Several small T2′ blocks in place of one large one

Example 1: thionyl fluoride with its O–S bond stretched to 1.60 Å, in STO-3G

Thionyl fluoride (F₂OS, SMILES O=S(F)F, with its heavy atoms numbered from the left), with its O–S bond stretched from 1.41 to 1.60 Å. Its nuclei are fixed at these points, in Å:
O 1.502 −0.46 0
S 0.171 0.429 0
F3 −0.819 −0.177 −1.2
F4 −0.819 −0.177 1.2
We keep 26 electrons in 16 localized RHF/STO-3G orbitals, and freeze 16 core electrons. Filled in Hartree–Fock: 1 = s(O), 2 = p(O), 3 = pz(O), 4 = σ(O–S), 5 = sp(S), 6 = σ(S–F3), 7 = σ(S–F4), 8 = s(F3), 9 = p(F3), 10 = p′(F3), 11 = s(F4), 12 = p(F4), 13 = p′(F4). Empty: 14 = σ*(O–S), 15 = σ*(S–F3), 16 = σ*(S–F4).

H is the Hamiltonian in these orbitals, defined by its integrals rounded to doubles, and E₀ is its lowest singlet energy, in this finite basis and not the continuum. Energies are in millihartree, measured from the Hartree–Fock energy, rounded to −662.88279 hartree. Hartree–Fock means the solution that our iterations reach, which need not be the lowest. Bounds are proved, rounding errors included, and other numbers are only computed. The bounds are rounded outwards, and the windows between them come from the printed numbers. A solve can stop short of its optimum, usually by under 0.1 millihartree, so two solves of the same program can differ slightly.

A lower bound L comes from a semidefinite program that writes H − L as a sum of squares, plus terms that vanish at this electron number and spin. The P, Q and G conditions supply the squares O†O in which O is a sum of terms a_p a_q (P), of terms a†_p a†_q (Q), or of terms a†_p a_q and a constant (G). The T2′ condition supplies (C + u)†(C + u) + (C + v)(C + v)†, whose three-body parts cancel. Here C is a sum of cubic terms a†_p a_q a_r, and u and v are sums of single annihilators. We use the doublet part of T2′, in which C has spin ½ and is a sum of terms E_pq a_r, where E_pq = a†_p↑ a_q↑ + a†_p↓ a_q↓. The dual program minimizes the energy over one- and two-electron density matrices that give the vanishing terms a zero mean and no allowed square a negative one. No real state need have these relaxed density matrices. A square's mean is a quadratic form in its coefficients, so each condition says that this form's matrix has no negative eigenvalue. To write it, we normal-order the terms with respect to Hartree–Fock, and count distinct products of spin-orbital operators as orthonormal.

An upper bound comes from a trial state, for which we try two or more choices of orbitals and starting point, suggested by a rough solve with T2′, and keep the most promising. Apart from the bound, we compute the state's second-order perturbation correction, from a random sample of its terms if there are too many to sum.

A selected-CI trial state of about 100,000 determinants in natural orbitals gives E₀ ≤ −176.3, and second-order perturbation theory would lower its energy by less than 0.01. P, Q and G give E₀ ≥ −195.7, so the window between the bounds is 19.4 wide.

The whole T2′ matrix has rows for 16³ = 4096 index triples pqr. It gives E₀ ≥ −178.7, a window of 2.4. Diagonalizing a matrix costs the cube of its size, so it can be cheaper to impose positivity on several smaller blocks of it, which may overlap. Each C then holds the triples of one block, with u and v ranging over all orbitals. We count the cost as the sum of the cubes of the blocks' sizes, relative to 4096³. Some blocks are built from these groups of orbitals. A group's change in occupation is the sum of |occupation − Hartree–Fock occupation| over its orbitals.
group | orbitals | change in occupation in the trial state
filled(O) | 1–3 | 0.168
σ(O–S) | 4, 14 | 0.150
sp(S) | 5 | 0.022
σ(S–F3) | 6, 15 | 0.209
σ(S–F4) | 7, 16 | 0.210
filled(F3) | 8–10 | 0.021
filled(F4) | 11–13 | 0.021

We first compare some ways to form the blocks. For each block we give its number of triples, and its lowest eigenvalue at the relaxed density matrices of P, Q and G. Eigenvalues are in thousandths. A negative eigenvalue is a violation, and any above −0.05 is shown as 0. In a pattern such as o†oe, the letters say whether p, q and r are occupied (o) or empty (e) in Hartree–Fock, with q and r in either order, and ∗ is any orbital.

(a) One block for each group, holding the triples with p in that group.
filled(O): 768, −3.4; σ(O–S): 512, −5.5; sp(S): 256, 0; σ(S–F3): 512, −2.2; σ(S–F4): 512, −2.2; filled(F3): 768, −0.1; filled(F4): 768, −0.1.
The cost is 0.026, and E₀ ≥ −194.8, a window of 18.5.

(b) One block for each group, holding the triples with q or r in that group.
filled(O): 1392, −5.4; σ(O–S): 960, −8.2; sp(S): 496, −1.3; σ(S–F3): 960, −11.1; σ(S–F4): 960, −11.1; filled(F3): 1392, −0.8; filled(F4): 1392, −0.8.
The cost is 0.16, and E₀ ≥ −187.1, a window of 10.8.

(c) One block for each group, holding the triples with any index in that group.
filled(O): 1899, −6.9; σ(O–S): 1352, −16.5; sp(S): 721, −2.0; σ(S–F3): 1352, −12.8; σ(S–F4): 1352, −12.8; filled(F3): 1899, −1.0; filled(F4): 1899, −1.0.
The cost is 0.41, and E₀ ≥ −184.1, a window of 7.8.

(d) One block for each group, holding the triples with at least two indices in that group.
filled(O): 378, −0.2; σ(O–S): 176, 0; sp(S): 46, 0; σ(S–F3): 176, 0; σ(S–F4): 176, 0; filled(F3): 378, 0; filled(F4): 378, 0.
The cost is 0.0026, and E₀ ≥ −195.7, a window of 19.4.

(e) One block for each group, holding the triples with p and at least one of q and r in that group.
filled(O): 261, 0; σ(O–S): 120, 0; sp(S): 31, 0; σ(S–F3): 120, 0; σ(S–F4): 120, 0; filled(F3): 261, 0; filled(F4): 261, 0.
The cost is 8.5×10⁻⁴, and E₀ ≥ −195.7, a window of 19.4.

(f) One block for each group, holding the triples with both q and r in that group.
filled(O): 144, 0; σ(O–S): 64, 0; sp(S): 16, 0; σ(S–F3): 64, 0; σ(S–F4): 64, 0; filled(F3): 144, 0; filled(F4): 144, 0.
The cost is 1.4×10⁻⁴, and E₀ ≥ −195.7, a window of 19.4.

(g) One block for each pattern of occupied and empty orbitals.
o†oo: 2197, −1.9; o†oe: 1014, −4.9; o†ee: 117, −2.5; e†oo: 507, −1.5; e†oe: 234, 0; e†ee: 27, 0.
The cost is 0.17, and E₀ ≥ −193.4, a window of 17.1.

Of those with at least four blocks and a cost under 0.2, (b) is the best, so we start from it and merge blocks. Each round tries several pairs, and keeps the merger that gains most. The tables give the merged block's lowest and fifth-lowest eigenvalues, at the relaxed density matrices before the merger. A round's candidates are the mergers that keep the cost under 0.8. If there are more than ten, we find the five lowest eigenvalues for each, and try the seven with the lowest sum and three others at random. We stop once we have 96% of the whole matrix's gain, or when a round has fewer than two candidates.

Round 1, with the blocks B1 = filled(O), B2 = σ(O–S), B3 = sp(S), B4 = σ(S–F3), B5 = σ(S–F4), B6 = filled(F3) and B7 = filled(F4). We try 10 of the 21 candidates.
merger | triples | lowest eigenvalue | fifth
B1+B2 | 2160 | −4.4 | −1.8
B1+B3 | 1792 | −1.2 | −0.5
B1+B4 | 2160 | −3.3 | −1.5
B1+B5 | 2160 | −3.3 | −1.5
B1+B6 | 2496 | −0.6 | −0.4
B2+B4 | 1792 | −3.1 | −1.4
B2+B5 | 1792 | −3.1 | −1.4
B3+B4 | 1392 | −1.2 | −0.5
B4+B5 | 1792 | −4.5 | −1.7
B5+B7 | 2160 | −1.0 | −0.6
Gains (here and below, from the unrounded bounds), largest first: B1+B2 2.7, B1+B4 2.5, B1+B5 2.5, B2+B4 2.5, B2+B5 2.5, B4+B5 2.4, B3+B4 0.72, B5+B7 0.72, B1+B3 0.58, B1+B6 0.50.
With B1+B2 the cost is 0.25, and E₀ ≥ −184.4, a window of 8.1.

Round 2, with the blocks B1 = filled(O) + σ(O–S), B2 = sp(S), B3 = σ(S–F3), B4 = σ(S–F4), B5 = filled(F3) and B6 = filled(F4). We try 10 of the 15 candidates.
merger | triples | lowest eigenvalue | fifth
B1+B2 | 2496 | −0.9 | −0.4
B1+B3 | 2800 | −3.2 | −1.6
B1+B4 | 2800 | −3.2 | −1.5
B1+B5 | 3072 | −0.9 | −0.4
B2+B6 | 1792 | −0.3 | 0
B3+B4 | 1792 | −3.7 | −1.0
B3+B5 | 2160 | −0.8 | −0.4
B4+B5 | 2160 | −0.6 | −0.3
B4+B6 | 2160 | −0.8 | −0.4
B5+B6 | 2496 | −0.2 | −0.1
Gains, largest first: B1+B4 2.9, B1+B3 2.9, B3+B4 1.7, B1+B5 0.87, B1+B2 0.84, B4+B5 0.50, B3+B5 0.49, B4+B6 0.49, B5+B6 0.02, B2+B6 0.01.
With B1+B4 the cost is 0.41, and E₀ ≥ −181.4, a window of 5.1.

Round 3, with the blocks B1 = filled(O) + σ(O–S) + σ(S–F4), B2 = sp(S), B3 = σ(S–F3), B4 = filled(F3) and B5 = filled(F4).
merger | triples | lowest eigenvalue | fifth
B1+B2 | 3072 | −0.8 | −0.3
B1+B3 | 3312 | −3.2 | −1.0
B1+B4 | 3520 | −0.6 | −0.2
B1+B5 | 3520 | −0.5 | −0.2
B2+B3 | 1392 | −0.4 | −0.1
B2+B4 | 1792 | −0.1 | 0
B2+B5 | 1792 | −0.1 | 0
B3+B4 | 2160 | −0.6 | −0.1
B3+B5 | 2160 | −0.4 | −0.1
B4+B5 | 2496 | −0.1 | 0
Gains, largest first: B1+B3 2.1, B1+B2 0.79, B1+B4 0.76, B1+B5 0.55, B3+B4 0.26, B2+B3 0.21, B3+B5 0.21, B2+B4 0.00, B2+B5 0.00, B4+B5 0.00.
With B1+B3 the cost is 0.61, and E₀ ≥ −179.3, a window of 3.0.

Leaving aside the mergers that we didn't keep, the choices that nothing as cheap beats are, in order of cost, (f), (a), (b), round 1, round 2, round 3 and the whole matrix, whose cost is 1.

Example 2: CS at 2.35 Å (singlet), in def2-SVP

The definitions and methods carry over from above, with every symbol now referring to this example.

CS, with its nuclei 2.35 Å apart along z. We keep 10 electrons in 26 localized RHF/def2-SVP orbitals, and freeze 12 core electrons. Filled in Hartree–Fock: 1 = s(C), 2 = σ(C–S), 3 = s(S), 4 = px(S), 5 = py(S). Empty: 6 = px(C), 7 = py(C), 8 = σ*(C–S). Outer (empty, and beyond the valence shells): 9–17 = s, px, py, pz, dxy, dyz, dz², dxz, dx²−y² on C; 18–26 = s, px, py, pz, dxy, dyz, dz², dxz, dx²−y² on S.

Energies are in millihartree, measured from the Hartree–Fock energy, rounded to −434.92472 hartree.

A selected-CI trial state of about 500,000 determinants in localized orbitals gives E₀ ≤ −344.2, and second-order perturbation theory would lower its energy by 2.2. P, Q and G give E₀ ≥ −441.7, so the window between the bounds is 97.5 wide.

The whole T2′ matrix has rows for 26³ = 17576 index triples pqr. It gives E₀ ≥ −358.5, a window of 14.3. We count the cost as the sum of the cubes of the blocks' sizes, relative to 17576³. Some blocks are built from these groups of orbitals.
group | orbitals | change in occupation in the trial state
s(C) | 1 | 0.129
σ(C–S) | 2, 8 | 0.774
filled(S) | 3–5 | 0.777
empty(C) | 6, 7 | 0.728
outer(C) | 9–17 | 0.040
outer(S) | 18–26 | 0.081

(a) One block for each group, holding the triples with p in that group.
s(C): 676, −4.1; σ(C–S): 1352, −17.5; filled(S): 2028, −23.0; empty(C): 1352, −2.8; outer(C): 6084, −1.2; outer(S): 6084, −3.9.
The cost is 0.085, and E₀ ≥ −426.6, a window of 82.4.

(b) One block for each group, holding the triples with at least two indices in that group.
s(C): 76, 0; σ(C–S): 296, −1.8; filled(S): 648, −6.7; empty(C): 296, −0.5; outer(C): 4860, −0.6; outer(S): 4860, −5.4.
The cost is 0.042, and E₀ ≥ −433.6, a window of 89.4.

(c) One block for each group, holding the triples with p and at least one of q and r in that group.
s(C): 51, 0; σ(C–S): 200, 0; filled(S): 441, −5.3; empty(C): 200, 0; outer(C): 3483, −0.6; outer(S): 3483, −3.3.
The cost is 0.016, and E₀ ≥ −437.6, a window of 93.4.

(d) One block for each group, holding the triples with both q and r in that group.
s(C): 26, 0; σ(C–S): 104, 0; filled(S): 234, −4.6; empty(C): 104, 0; outer(C): 2106, 0; outer(S): 2106, 0.
The cost is 0.0034, and E₀ ≥ −439.6, a window of 95.4.

(e) One block for each pattern of occupied and empty orbitals.
o†oo: 125, −5.4; o†oe: 1050, −6.0; o†ee: 2205, −20.5; e†oo: 525, −4.2; e†oe: 4410, −8.3; e†ee: 9261, −2.3.
The cost is 0.16, and E₀ ≥ −428.3, a window of 84.1.

(f) One block for each number of occupied orbitals among q and r.
∗†oo: 650, −21.3; ∗†oe: 5460, −20.2; ∗†ee: 11466, −25.7.
The cost is 0.31, and E₀ ≥ −409.9, a window of 65.7.

Of those with at least four blocks and a cost under 0.2, (a) is the best, so we start from it and merge blocks.

Round 1, with the blocks B1 = s(C), B2 = σ(C–S), B3 = filled(S), B4 = empty(C), B5 = outer(C) and B6 = outer(S). We try 10 of the 15 candidates.
merger | triples | lowest eigenvalue | fifth
B1+B2 | 2028 | −12.7 | −6.1
B1+B3 | 2704 | −19.3 | −4.1
B1+B5 | 6760 | −7.1 | −2.1
B2+B3 | 3380 | −26.5 | −11.6
B2+B4 | 2704 | −10.6 | −5.9
B2+B5 | 7436 | −3.6 | −2.2
B2+B6 | 7436 | −6.2 | −4.4
B3+B4 | 3380 | −20.8 | −11.5
B3+B6 | 8112 | −7.1 | −4.9
B4+B5 | 7436 | −1.3 | −0.9
Gains (here and below, from the unrounded bounds), largest first: B3+B6 16.0, B2+B3 10.8, B2+B6 8.4, B1+B5 5.1, B4+B5 3.5, B2+B5 3.4, B1+B3 3.0, B3+B4 2.9, B1+B2 2.8, B2+B4 2.1.
With B3+B6 the cost is 0.14, and E₀ ≥ −410.5, a window of 66.3.

Round 2, with the blocks B1 = s(C), B2 = σ(C–S), B3 = filled(S) + outer(S), B4 = empty(C) and B5 = outer(C).
merger | triples | lowest eigenvalue | fifth
B1+B2 | 2028 | −11.7 | −3.8
B1+B3 | 8788 | −16.3 | −2.6
B1+B4 | 2028 | −11.2 | −0.2
B1+B5 | 6760 | −6.4 | −1.9
B2+B3 | 9464 | −18.8 | −9.0
B2+B4 | 2704 | −9.5 | −2.3
B2+B5 | 7436 | −3.3 | −1.8
B3+B4 | 9464 | −15.6 | −9.9
B3+B5 | 14196 | −3.2 | −1.7
B4+B5 | 7436 | −1.2 | −0.6
Gains, largest first: B2+B3 16.1, B3+B4 7.4, B3+B5 6.7, B1+B3 4.9, B1+B5 4.6, B4+B5 3.2, B2+B5 2.9, B1+B2 2.5, B1+B4 2.5, B2+B4 1.3.
With B2+B3 the cost is 0.20, and E₀ ≥ −394.4, a window of 50.2.

Round 3, with the blocks B1 = s(C), B2 = σ(C–S) + filled(S) + outer(S), B3 = empty(C) and B4 = outer(C).
merger | triples | lowest eigenvalue | fifth
B1+B2 | 10140 | −19.0 | −3.6
B1+B3 | 2028 | −10.3 | −0.1
B1+B4 | 6760 | −6.0 | −0.7
B2+B3 | 10816 | −11.7 | −6.4
B2+B4 | 15548 | −3.8 | −2.1
B3+B4 | 7436 | −1.2 | −0.6
Gains, largest first: B2+B3 12.5, B2+B4 11.1, B1+B2 6.2, B1+B4 3.9, B3+B4 3.2, B1+B3 2.2.
With B2+B3 the cost is 0.27, and E₀ ≥ −381.9, a window of 37.7.

Round 4, with the blocks B1 = s(C), B2 = σ(C–S) + filled(S) + empty(C) + outer(S) and B3 = outer(C).
merger | triples | lowest eigenvalue | fifth
B1+B2 | 11492 | −11.8 | −1.6
B1+B3 | 6760 | −2.8 | −0.2
Gains, largest first: B1+B2 5.4, B1+B3 1.9.
With B1+B2 the cost is 0.32, and E₀ ≥ −376.5, a window of 32.3.

Leaving aside the mergers that we didn't keep, the choices that nothing as cheap beats are, in order of cost, (d), (c), (b), (a), round 1, round 2, round 3, round 4 and the whole matrix, whose cost is 1.